Handy–Bessis bounds for a linear rotor in the potential 12 cos θ, with M = 2

A linear rigid rotor at an angle θ to a field has H = J² + V, with V = 12 cos θ, in units of its rotational constant. Its angular momentum about the field is M = 2, and J is not truncated. Bound the lowest level of this sector, E₀.

Bounds, including derived ones, are rounded outwards (lower ones down, upper ones up). Widths and widening factors come from the printed numbers, and keep two significant digits.

Let z = cos θ, with a prime for d/dz. The lowest state has no node, so μₜ = ∫zᵗ Gψ dz, with G = (1 − z²), are the moments of a positive measure. For a test function Gh, (H − E)Gh = GR with
  R = (z² − 1)h″ + 6zh′ + (12z + 6 − E)h.
At E = E₀, ∫GRψ dz = 0. Taking h = zᵗ gives
  12μₜ₊₁ + [(t + 2)(t + 3) − E]μₜ − t(t − 1)μₜ₋₂ = 0
With μ₀ = 1, in terms of E alone,
  μ₁ = (−6 + E)/12
  μ₂ = (72 − 18E + E²)/144
  μ₃ = (−1152 + 432E − 38E² + E³)/1728
  μ₄ = (29376 − 13248E + 1572E² − 68E³ + E⁴)/20736
  μ₅ = (−1109376 + 554688E − 77544E² + 4428E³ − 110E⁴ + E⁵)/248832

Their Hankel matrix must be positive, also when weighted by 1 − z². For instance,
  μ₂ − μ₁² = (6 − E)/24 ≥ 0
  μ₂μ₄ − μ₃² = (393984 − 243648E + 53424E² − 5652E³ + 280E⁴ − 5E⁵)/1492992 ≥ 0
Where that fails, some h has R > 0, which the integral above forbids at E₀. At E = 2.5,
  h = −z³ + 2z² − 1.8z + 1.3
  h′ = −3z² + 4z − 1.8
  h″ = −6z + 4
  R = −12z⁴ − 3.5z³ + 13.4z² + 4.5z + 0.55
R is positive for −1 < z < 1, with minimum 0.18 at z ≈ −0.165. As h > 0 too, the local energy E + R/h exceeds E, and E₀ > 2.5 (Barta).
At E = 3.11,
  h = −z⁵ + 4z⁴ − 11.7z³ + 25z² − 31.4z + 17.37
  h′ = −5z⁴ + 16z³ − 35.1z² + 50z − 31.4
  h″ = −20z³ + 48z² − 70.2z + 50
  R = −12z⁶ − 4.89z⁵ + 15.16z⁴ + 5.387z³ − 2.55z² − 0.506z + 0.1993
R is positive for −1 < z < 1, with minimum 0.031 at z ≈ −0.437. Also h > 0, so E₀ > 3.11.
At E = 3.3,
  h = z³ − 2z² + 2.5z − 1.33
  h′ = 3z² − 4z + 2.5
  h″ = 6z − 4
  R = 12z⁴ + 2.7z³ − 3.4z² − 0.21z + 0.409
R is positive for −1 < z < 1, with minimum 0.061 at z ≈ −0.458. Here h changes sign at z ≈ 0.878. Kept only where h < 0, so that hR < 0, the test function is a trial state of energy below E, so E₀ < 3.3.
The table has the best bounds found as more moments are used, each with an exactly checked h. Diagonalization guides the search for E. The interval's width is relative to the first excitation energy in this sector, E₁ − E₀ ≈ 8.46.

moments up to | matrix size | E₀ | width | seconds
z² | 2 | [−3.5, 6.1] | 1.1 | 0.02
z⁴ | 3 | [2.65, 3.25] | 0.071 | 0.02
z⁶ | 4 | [3.1124, 3.1193] | 8.2×10⁻⁴ | 0.03
z⁸ | 5 | [3.117436, 3.117468] | 3.8×10⁻⁶ | 0.03
z¹⁰ | 6 | [3.11745801, 3.11745809] | 9.5×10⁻⁹ | 0.03

With moments up to z⁴: leaving out the matrix weighted by 1 − z² widens the interval to [−205.5, 3.25], by a factor of 350.

Perturbation theory about the free rotor multiplies its lowest state by 1 + h₁ + h₂ + …, with
  h₁ = −2z
  h₂ = (12/7)z²
Its energy term vanishes at orders 3 and 5. Its partial sums, of the terms as rounded, compare with the best bounds on E₀ as follows.

order | energy term | sum | (sum − nearer bound)/(E₁ − E₀)
0 and 1 | 6 | 6.000 | 0.34
2 | −24/7 ≈ −3.429 | 2.571 | −0.065
4 | 288/343 ≈ 0.840 | 3.411 | 0.035
6 | ≈ −0.513 | 2.898 | −0.026

Let E* be the lowest level for M = 3. With test functions (1 − z²)^(3/2) h,
  R = (z² − 1)h″ + 8zh′ + (12z + 12 − E)h
  12μₜ₊₁ + [(t + 3)(t + 4) − E]μₜ − t(t − 1)μₜ₋₂ = 0
  μ₁ = (−12 + E)/12
  μ₂ = (240 − 32E + E²)/144
  μ₃ = (−6912 + 1200E − 62E² + E³)/1728
At E = 9.7,
  h = −z³ + 3z² − 3.6z + 2.7
  h′ = −3z² + 6z − 3.6
  h″ = −6z + 6
  R = −12z⁴ + 3.7z³ + 17.7z² + 1.32z + 0.21
R is positive for −1 < z < 1, with minimum 0.19 at z ≈ −0.0378. Also h > 0, so E* > 9.7.
At E = 10.23,
  h = z³ − 2z² + 3.3z − 2.22
  h′ = 3z² − 4z + 3.3
  h″ = 6z − 4
  R = 12z⁴ + 7.77z³ + 0.06z² − 0.399z + 0.0706
R is positive for −1 < z < 1, with minimum 0.039 at z ≈ 0.116. Here h changes sign at z ≈ 0.965, so E* < 10.23.
Moments up to z¹⁰ put E* in [10.14565211, 10.14565214], and E* − E₀ in [7.02819402, 7.02819413].